Effective mass along ∇z from the ground state's density, in an orthorhombic lattice with space group Pmc2₁

In the infinite continuum, H = −∇² + (∇²√ρ)/√ρ has ground state √ρ, where

ρ = 1 − 0.15 C₁ − 0.4 C₂ + 0.35 C₃ − 0.5 C₄
C₁ = cos x
C₂ = cos y
C₃ = sin y sin z
C₄ = cos x sin y cos z

The coordinates are the phases of the reciprocal basis vectors, in which ∇² = ∂x² + 1.5∂y² + 2∂z². For small k along ∇z the lowest band is φ|k|². Bound φ = m/m*, which is also a mean-field condensate's superfluid fraction at this density.

Bounds are rounded outwards (lower ones down, upper ones up). Percentages come from the printed numbers.

For periodic u, the state √ρ exp(iκ(z + u)) has energy κ²J, where J = ⟨ρ|∇(z + u)|²⟩ is a mean over the cell. The best u is exact to order κ², so φ = min J/2. Subdividing the cell proves 0.12 ≤ ρ ≤ 1.88, so φ ≥ 0.12. By Cauchy–Schwarz, any conserved current also gives a lower bound. A uniform one gives φ ≥ 1/⟨1/ρ⟩ ≥ 0.80, and straight streamlines (Leggett) the mean of each line's harmonic mean, φ ≥ 0.92. At fixed z, ρ averages to 1, so no u(z) improves on φ ≤ 1.

Any u has a residual r = ∇·ρ∇(z + u), and correcting it would lower J by exactly ⟨r (−∇·ρ∇)⁻¹ r⟩. Replacing ρ there by its extremes puts the minimum between J − R/0.12 and J − R/1.88, where R = ⟨r (−∇²)⁻¹ r⟩. These 15 waves are needed, with −∇²f = tf:

wave | t | mean square
f₁ = sin y cos z | 3.5 | 1/4
f₂ = cos x sin y sin z | 4.5 | 1/8
f₃ = cos x | 1 | 1/2
f₄ = sin y sin z | 3.5 | 1/4
f₅ = cos x sin y cos z | 4.5 | 1/8
f₆ = cos x cos 2y | 7 | 1/4
f₇ = cos 2x sin y sin z | 7.5 | 1/8
f₈ = sin 2y cos z | 8 | 1/4
f₉ = sin 2z | 8 | 1/2
f₁₀ = cos x sin 2y sin z | 9 | 1/8
f₁₁ = cos x cos 2z | 9 | 1/4
f₁₂ = cos 2x sin 2z | 12 | 1/4
f₁₃ = cos 2y sin 2z | 14 | 1/4
f₁₄ = cos x cos 2y cos 2z | 15 | 1/8
f₁₅ = cos 2x cos 2y sin 2z | 18 | 1/8

∇z·∇C₁ = 0, ∇z·∇C₂ = 0, ∇z·∇C₃ = 2 f₁ and ∇z·∇C₄ = −2 f₂. So u = 0 has r = 0.7 f₁ + f₂ and R = 0.7²×(1/4)/3.5 + 1²×(1/8)/4.5 ≈ 0.06278, giving 0.738 ≤ φ ≤ 0.984, which gains nothing from below. Next vary u in f₁ and f₂.

−∇·(C₁∇f₁) = (7/2) f₅
−∇·(C₂∇f₁) = (5/2) f₈
−∇·(C₃∇f₁) = f₉ − (7/4) f₁₃
−∇·(C₄∇f₁) = −(3/4) f₆ + f₁₁ − (7/4) f₁₄
−∇·(C₁∇f₂) = (7/4) f₄ + (11/4) f₇
−∇·(C₂∇f₂) = 3 f₁₀
−∇·(C₃∇f₂) = (1/4) f₃ − f₆ − (5/4) f₁₁ + 2 f₁₄
−∇·(C₄∇f₂) = (1/2) f₉ + (3/4) f₁₂ − (7/8) f₁₃ − (9/8) f₁₅

With coefficients c₁ and c₂, J = 2 − 0.35 c₁ − 0.25 c₂ + 0.875 c₁² + 0.5625 c₂². Near its minimum, u = 0.2 f₁ + 0.22 f₂ has J ≈ 1.9372 and
r = 0.01 f₂ − 0.01925 f₃ + 0.05775 f₄ + 0.105 f₅ + 0.002 f₆ + 0.09075 f₇ + 0.2 f₈ − 0.015 f₉ + 0.264 f₁₀ + 0.19625 f₁₁ + 0.0825 f₁₂ + 0.02625 f₁₃ − 0.329 f₁₄ − 0.12375 f₁₅.
Then R ≈ 0.00533 (its largest parts being 23% from f₈, 20% from f₁₁ and 18% from f₁₀), so 0.946 ≤ φ ≤ 0.968. The best u has the symmetry of ∇z·∇ρ, and all such waves up to a cutoff give:

symmetrized waves in u | J/2 ≤ | φ ≥ | φ ≤ | width/(1 − φ) | time
8 with t ≤ 4.5 | 0.969 | 0.948 | 0.967 | 54% | 1 ms
22 with t ≤ 9 | 0.9663 | 0.9585 | 0.9658 | 21% | 0.7 ms
52 with t ≤ 17 | 0.9655 | 0.9634 | 0.9654 | 5.7% | 1 ms
117 with t ≤ 31.5 | 0.96517 | 0.96489 | 0.96515 | 0.75% | 2 ms
261 with t ≤ 54.5 | 0.965118 | 0.965088 | 0.965116 | 0.080% | 5 ms
523 with t ≤ 86.5 | 0.9651117 | 0.9651084 | 0.9651115 | 0.0089% | 14 ms

So 1.0361497 ≤ m*/m ≤ 1.0361531. Second order in ρ − 1 gives 1 − 0.06278/2, which is provably too high, by about 10% of 1 − φ. Along ∇x, φ lies in [0.9801, 0.9802], so that direction is lighter. Along ∇y, φ lies in [0.8850, 0.8851], so that direction is heavier.

Changing the modulation gives:

ρ | second order | certified φ
1 − 0.075 C₁ − 0.2 C₂ + 0.175 C₃ − 0.25 C₄ | 0.9922 | [0.9919, 0.9920]
1 − 0.4 C₂ + 0.35 C₃ − 0.5 C₄ | 0.9686 | [0.9657, 0.9658]
1 − 0.15 C₁ + 0.35 C₃ − 0.5 C₄ | 0.9686 | [0.9667, 0.9668]
1 − 0.15 C₁ − 0.4 C₂ − 0.5 C₄ | 0.9861 | [0.9848, 0.9849]
1 − 0.15 C₁ − 0.4 C₂ + 0.35 C₃ | 0.9825 | [0.9812, 0.9813]